The fourth electron miniband of a CdTe/CdMgTe superlattice with seven layers in 15.2 nm

At zero in-plane momentum, an electron's envelope u(z) has H = −(d/dz) p (d/dz) + V, with p = (38.1/m) meV nm² for a relative mass m. These model layers repeat without end:

layer | material | d (nm) | V (meV) | m
1 | Cd0.7Mg0.3Te | 1.2 | 360 | 0.12
2 | CdTe | 2.5 | 0 | 0.1
3 | Cd0.7Mg0.3Te | 2 | 360 | 0.12
4 | CdTe | 3 | 0 | 0.1
5 | Cd0.9Mg0.1Te | 1.5 | 120 | 0.11
6 | Cd0.7Mg0.3Te | 2 | 360 | 0.12
7 | CdTe | 3 | 0 | 0.1

Enclose miniband 4 for all Bloch vectors, in meV.

All bounds are rounded outwards (lower ones down, upper ones up). Widths, gaps and percentages come from the printed bounds.

A free (Neumann) cut lets u jump, so it can only lower the levels. A hard (Dirichlet) one forces u = 0, and can only raise them. Neither leaves any dependence on the Bloch vector. Cutting all seven interfaces leaves boxes with levels V + p(jπ/d)², from j = 0 if free and j = 1 if hard. Here p ≈ 317.5, 381.0, 317.5, 381.0, 346.4, 317.5, 381.0 and pπ²/d² ≈ 2176, 601.7, 783.4, 417.8, 1519, 783.4, 417.8. Rounded outwards, the free levels start 0, 0, 0, 120, 360 and the hard ones 418, 418, 602, 1144, 1144.

Cutting through the middles of layers 1, 3 and 6 leaves three wells.

between layers | lowest free levels ≥ | lowest hard levels ≤
1 and 3 | 111.5, 457.8 | 233.1, 931.6
3 and 6 | 91.7, 295.7, 538.6 | 119.1, 429.5, 862.6
6 and 1 | 94.1, 387.3 | 184.3, 737.8

Sorted, these put miniband 4 in [295.7, 429.5] and miniband 5 above 387.3, which doesn't separate them.

Each level is certified by a count. A layer's solution with end values u and w gives ⟨H − E⟩ = a(u² + w²) − 2buw, where q = √(|E − V|/p), a = pq cot qd and b = pq/sin qd (hyperbolic if E < V). Adding these forms gives an exact Schur complement, a cyclic matrix in which neighbouring interfaces couple by −b (the last by +b if u is antiperiodic). So the levels below E number Σ ⌊qd/π⌋, over layers with E > V, plus that matrix's negative pivots (Wittrick–Williams).

By Floquet theory the bottom of miniband 4 is the fourth antiperiodic level. At E = 335.8, with p and q unrounded in the later columns:

layer | E − V | q | qd | a | b
1 | −24.2 | 0.2761 | 0.331 | 274.193 | 259.805
2 | 335.8 | 0.9388 | 2.347 | −351.187 | 501.271
3 | −24.2 | 0.2761 | 0.552 | 174.565 | 150.961
4 | 335.8 | 0.9388 | 2.816 | −1060.983 | 1119.653
5 | 215.8 | 0.7893 | 1.184 | 111.359 | 295.205
6 | −24.2 | 0.2761 | 0.552 | 174.565 | 150.961
7 | 335.8 | 0.9388 | 2.816 | −1060.983 | 1119.653

From the interface before layer 1, the diagonal is −786.790, −76.994, −176.622, −886.418, −949.624, 285.924, −886.418 and the corner entry 1119.653. These rounded entries have pivots −787, 8.8, −28744, −886, 466, 98.9, 2.6, of the same signs as the exact ones, so the count is 0 + 3 = 3 and the bottom is above 335.8.

The top of miniband 4 is the fourth periodic level. At E = 357.1:

layer | E − V | q | qd | a | b
1 | −2.9 | 0.0956 | 0.115 | 265.742 | 264.004
2 | 357.1 | 0.9681 | 2.420 | −419.477 | 558.584
3 | −2.9 | 0.0956 | 0.191 | 160.679 | 157.787
4 | 357.1 | 0.9681 | 2.904 | −1525.697 | 1569.651
5 | 237.1 | 0.8274 | 1.241 | 98.075 | 302.889
6 | −2.9 | 0.0956 | 0.191 | 160.679 | 157.787
7 | 357.1 | 0.9681 | 2.904 | −1525.697 | 1569.651

From the interface before layer 1, the diagonal is −1259.955, −153.735, −258.798, −1365.018, −1427.622, 258.754, −1365.018 and the corner entry −1569.651. These rounded entries have pivots −1260, −98.4, 2912, −1374, 366, 8.2, −9.3, of the same signs as the exact ones, so the count is 0 + 4 = 4 and the top is below 357.1.

Bisecting on the same count gives the levels for each choice of cut:

cut at | bottom ≥ | top ≤ | excess over the last row's width | time
every interface | 120 | 1144 | 4732% | –
every barrier | 295.7 | 429.5 | 531% | 0.6 s
middle of layer 1 only | 335.17 | 357.08 | 3.4% | 0.1 s on average
middle of layer 2 only | 198 | 447 | 1075% | –
middle of layer 3 only | 320.5 | 373.6 | 151% | –
middle of layer 4 only | 193 | 430 | 1018% | –
middle of layer 5 only | 311 | 450 | 556% | –
middle of layer 6 only | 318.4 | 382.0 | 200% | –
middle of layer 7 only | 203 | 450 | 1066% | –
no cut | 335.88 | 357.07 | – | 93 ms

The free cut in layer 6 loses about 17 at the bottom. Adding γu² just after it and subtracting γu² just before it changes nothing in the uncut crystal, but makes the bound 330.63 at γ = −68, 335.85 at γ = −140 and 283.61 at γ = −270 meV nm. These γ are chosen from the uncut crystal's edge state, as about half, once and twice its p(du/dz)/u ≈ −136 there.

With no cut, the bottom is also at most 335.89 and the top at least 357.06, so the width lies in [21.17, 21.19]. Miniband 3 ends in [188.17, 188.18], so the gap below lies in [147.70, 147.72]. Miniband 5 starts in [449.98, 449.99], so the gap above lies in [92.91, 92.93].